Two unequal rooms joined by two doors

The hard box 0 < x < 9, 0 < y < 4 has a thin hard wall at x = 6, open for 0 < y < 1 and 2 < y < 3. Bound the lowest levels of the continuum −∇².

Bounds, including those on the lowest level's shift, are rounded outwards (lower ones down, upper ones up). Gaps, percentages and the shift come from the printed numbers.

Without the wall, the first levels are 97π²/1296 = 0.7387 and 145π²/1296 = 1.104. With the doors shut, the first is 13π²/144 = 0.89101. At energy E, the mode sin qy with q = mπ/4 has κ = √(q² − E), and with unit value at the wall and zero at both ends, its slope drops there by D = κ(coth 6κ + coth 3κ).

Weinstein's method lowers the levels by relaxing ψ = 0 on the wall to the single condition ∫gψ dy = 0. Take g = 7 on (1, 1.25), 5 on (1.25, 1.75), 12 on (1.75, 2), 10 on (3, 3.25) and 2 on (3.25, 4), so that G = ∫g sin qy dy = [7 cos(q) − 2 cos(5q/4) + 7 cos(7q/4) − 12 cos(2q) + 10 cos(3q) − 8 cos(13q/4) − 2 cos(4q)]/q. At E = 0.879:

m | κ | D | G | G²/D ≤
1 | 0.512006i | −7.331 | 8.6388 | −10.17
2 | 1.2603 | 2.522 | 0.787 | 0.25
3 | 2.1616 | 4.323 | 0.269 | 0.02
4 | 2.9984 | 5.997 | −6.041 | 6.09
5 | 3.8134 | 7.627 | 0.434 | 0.03
6 | 4.618 | 9.236 | 2.730 | 0.81
7 | 5.417 | 10.83 | −2.382 | 0.53
8 | 6.213 | 12.43 | 0.477 | 0.02
9 | 7.006 | 14.01 | 1.818 | 0.24
10 | 7.798 | 15.60 | 0.909 | 0.06

The later terms add at most 1.81, for a total of at most −0.31. A negative total means that the constraint removes the one level below E, so λ₁ ≥ 0.879. From above, let ψ solve −∇²ψ = Eψ in each room. Across the doors it is piecewise linear, with 0 at the ends and 1 at 0.5 and 3 at 2.5. Its transform is F = [4 sin(q/2) − 2 sin(q) − 6 sin(2q) + 12 sin(5q/2) − 6 sin(3q)]/q². At E = 0.884:

m | κ | D | F | F²D ≤
1 | 0.5168653i | −12.776 | 1.5570 | −30.97
2 | 1.2583 | 2.518 | −0.671 | 1.14
3 | 2.1605 | 4.321 | −0.100 | 0.05
4 | 2.9976 | 5.995 | 1.621 | 15.76
5 | 3.813 | 7.626 | −0.080 | 0.05
6 | 4.6176 | 9.235 | −0.435 | 1.75
7 | 5.417 | 10.83 | 0.803 | 6.99
9 | 7.006 | 14.01 | −0.486 | 3.31
10 | 7.798 | 15.60 | 0.157 | 0.39
11 | 8.588 | 17.18 | 0.017 | 0.01

The modes that the table skips have F = 0. The later terms add at most 1.44, for a total of at most −0.08. This has the sign of ∫|∇ψ|² − Eψ², so λ₁ ≤ 0.884. With several functions of each kind the sums become matrices, whose negative eigenvalues count the levels. The first row below starts afresh, with a constant g on each piece of wall and a single hat function in each door, and later rows subdivide these, most finely near the wall's tips. Levels that the first row already fixes to within 0.05% are left out.

functions g, ψ | λ₁ | λ₂ | λ₄ | λ₅ | λ₁'s gap/shift | time
2, 2 | 0.8760 to 0.8840 | 1.543 to 1.630 | 2.708 to 2.734 | 2.917 to 3.014 | 78% | 90 ms
7, 5 | 0.8795 to 0.8823 | 1.581 to 1.611 | 2.727 to 2.732 | 2.968 to 2.997 | 27% | 0.1 s
14, 12 | 0.88044 to 0.88113 | 1.591 to 1.599 | 2.729 to 2.730 | 2.978 to 2.986 | 6.8% | 0.1 s
31, 29 | 0.880751 to 0.880804 | 1.594 to 1.596 | 2.729 to 2.730 | 2.981 to 2.983 | 0.52% | 0.3 s

The shift of λ₁ from the shut room is 0.01020 to 0.01026, and the table divides by the first. That is 6.7% of what removing the wall would give, with 50% of it open.